Ising network of seven spins with a mode that reaches three spins

With Pauli matrices X, Y, Z, and no cut-off on the quanta, whose energy is the unit,
H = h + a†a + gV(a + a†), g = 0.5,
h = 0.5(X₁ + X₂ + X₃ + X₄ + X₅ + X₆ + X₇) + Z₁Z₂ + Z₂Z₃ + Z₃Z₄ + Z₃Z₇ + Z₄Z₅ + Z₅Z₆ + Z₆Z₇,
V = X₃ + X₄ + X₆.
Enclose the lowest energy E.

Bounds are rounded outwards (lower ones down, upper ones up). Gaps come from the printed numbers.

h has the lowest level −6.348. With |A|² = A†A, dropping |a + gV|² leaves h − 0.25V² ≥ −7.739, where
V² = 3 + 2(X₃X₄ + X₃X₆ + X₄X₆).
The bound ignores the commutators
C = [h, V] = 2i(Z₂Y₃ + Y₃Z₄ + Z₃Y₄ + Y₃Z₇ + Y₄Z₅ + Z₅Y₆ + Y₆Z₇),
D = [V, C] = −4(Z₂Z₃ + Z₃Z₇ + Z₄Z₅ + Z₅Z₆ + Z₆Z₇) + 8(Y₃Y₄ − Z₃Z₄),
C†C = 28 + 8(Z₂Z₄ + Z₂Z₇ + X₃X₄ + Z₃Z₅ + Y₃Y₆ + Y₄Y₆ + Z₄Z₇ + Z₅Z₇) + 8(Z₂Y₃Y₄Z₅ + Z₂Y₃Z₅Y₆ + Z₂Y₃Y₆Z₇ + Y₃Z₄Z₅Y₆ + Z₃Y₄Z₅Y₆ + Y₃Y₄Z₅Z₇ + Y₃Z₄Y₆Z₇ + Z₃Y₄Y₆Z₇ + Y₃Z₅Y₆Z₇ + Y₄Z₅Y₆Z₇).

Eigenstates have ⟨[H, Va]⟩ = ⟨(C − V)a − gV²⟩ = 0. Adding cg times this and its adjoint turns the square into |a + g(1 − c)V − gcC|², and leaves h − g²[(1 + c²)V² − c(1 − c)D + c²C†C]. Its lowest level, a lower bound on E for any c, is at least −7.636 at c = 0.03, −7.586 at 0.05, −7.525 at 0.1, −7.553 at 0.15 and −7.672 at 0.2 (near the best of eleven values tried, 70 ms in all). For c = 0.1 the operator is
h − 0.2525V² + 0.0225D − 0.0025C†C = −0.8275 + 0.5(X₁ + X₂ + X₃ + X₄ + X₅ + X₆ + X₇) + Z₁Z₂ + 0.91(Z₂Z₃ + Z₃Z₇ + Z₄Z₅ + Z₅Z₆ + Z₆Z₇) − 0.02(Z₂Z₄ + Z₂Z₇ + Z₃Z₅ + Y₃Y₆ + Y₄Y₆ + Z₄Z₇ + Z₅Z₇) − 0.525X₃X₄ + 0.18Y₃Y₄ + 0.82Z₃Z₄ − 0.505(X₃X₆ + X₄X₆) − 0.02(Z₂Y₃Y₄Z₅ + Z₂Y₃Z₅Y₆ + Z₂Y₃Y₆Z₇ + Y₃Z₄Z₅Y₆ + Z₃Y₄Z₅Y₆ + Y₃Y₄Z₅Z₇ + Y₃Z₄Y₆Z₇ + Z₃Y₄Y₆Z₇ + Y₃Z₅Y₆Z₇ + Y₄Z₅Y₆Z₇).

The adiabatic bound works with the coordinate q = (a + a†)/2 instead. The zero-point energy of an oscillator of frequency κ gives a†a ≥ (1 − κ²)q² − (1 − κ)/2, and what is left can be minimized at each q. The lowest level of h + qV is concave in q, so it lies above its chords, and its slope is at most 3 in size. At q = −1.75, −1.5, …, 1.75 it is at least −7.8, −7.265, −6.778, −6.348, −5.993, −5.751, −5.993, −6.348, −6.778, −7.265, −7.8, −8.372, −8.975, −9.601, −10.247. With κ = 0.15 the worst piece is −5.845 − 2.504q + 0.9775q² − 0.425, at q ≈ 1.281, so E ≥ −7.874. A finer and wider grid gives −7.872 at κ = 0.15, and a coherent state at q = 1.25 gives E ≤ −7.411.

Ritz gives −6.897 with 1 quantum, −7.180 with 2, −7.404 with 4 and −7.45673 with 8. From below, E ≥ x if every 128×128 pivot Fₙ = h + n − x − (n + 1)g²VFₙ₊₁⁻¹V is positive, where a completed square shows Fₙ ≥ n/2 for large n. With that and Ritz at 23 quanta, E is in [−7.4571348, −7.4571347] (0.6 s). Relative to the shift from h's level (≈ 1.11) the gaps are 25% (square), 6.1% (commutator) and 37% (adiabatic).

uncertified means | h | V² | D | C†C
lowest level at c = 0 | −6.13 | 6.45 | 15.94 | 42.56
at c = 0.1 | −6.02 | 6.77 | 13.86 | 42.03
Ritz state, with ⟨a†a⟩ ≈ 1.5 | −5.93 | 6.91 | 13.05 | 42.86

As g varies, with the lower bounds on the left:
g | square | commutator (c) | adiabatic (κ) | E | coherent state
0.125 | −6.421 | −6.402 (0.15) | −6.569 (0.8) | [−6.395, −6.394] | −6.388
0.25 | −6.651 | −6.579 (0.15) | −6.850 (0.55) | [−6.553, −6.552] | −6.528
0.375 | −7.073 | −6.929 (0.1) | −7.248 (0.3) | [−6.875, −6.874] | −6.833
0.5 | −7.739 | −7.525 (0.1) | −7.872 (0.15) | [−7.458, −7.457] | −7.411
0.75 | −9.989 | −9.776 (0.05) | −10.156 (0.05) | [−9.693, −9.692] | −9.669
1 | −13.567 | −13.389 (0.05) | −13.831 (0.05) | [−13.344, −13.343] | −13.330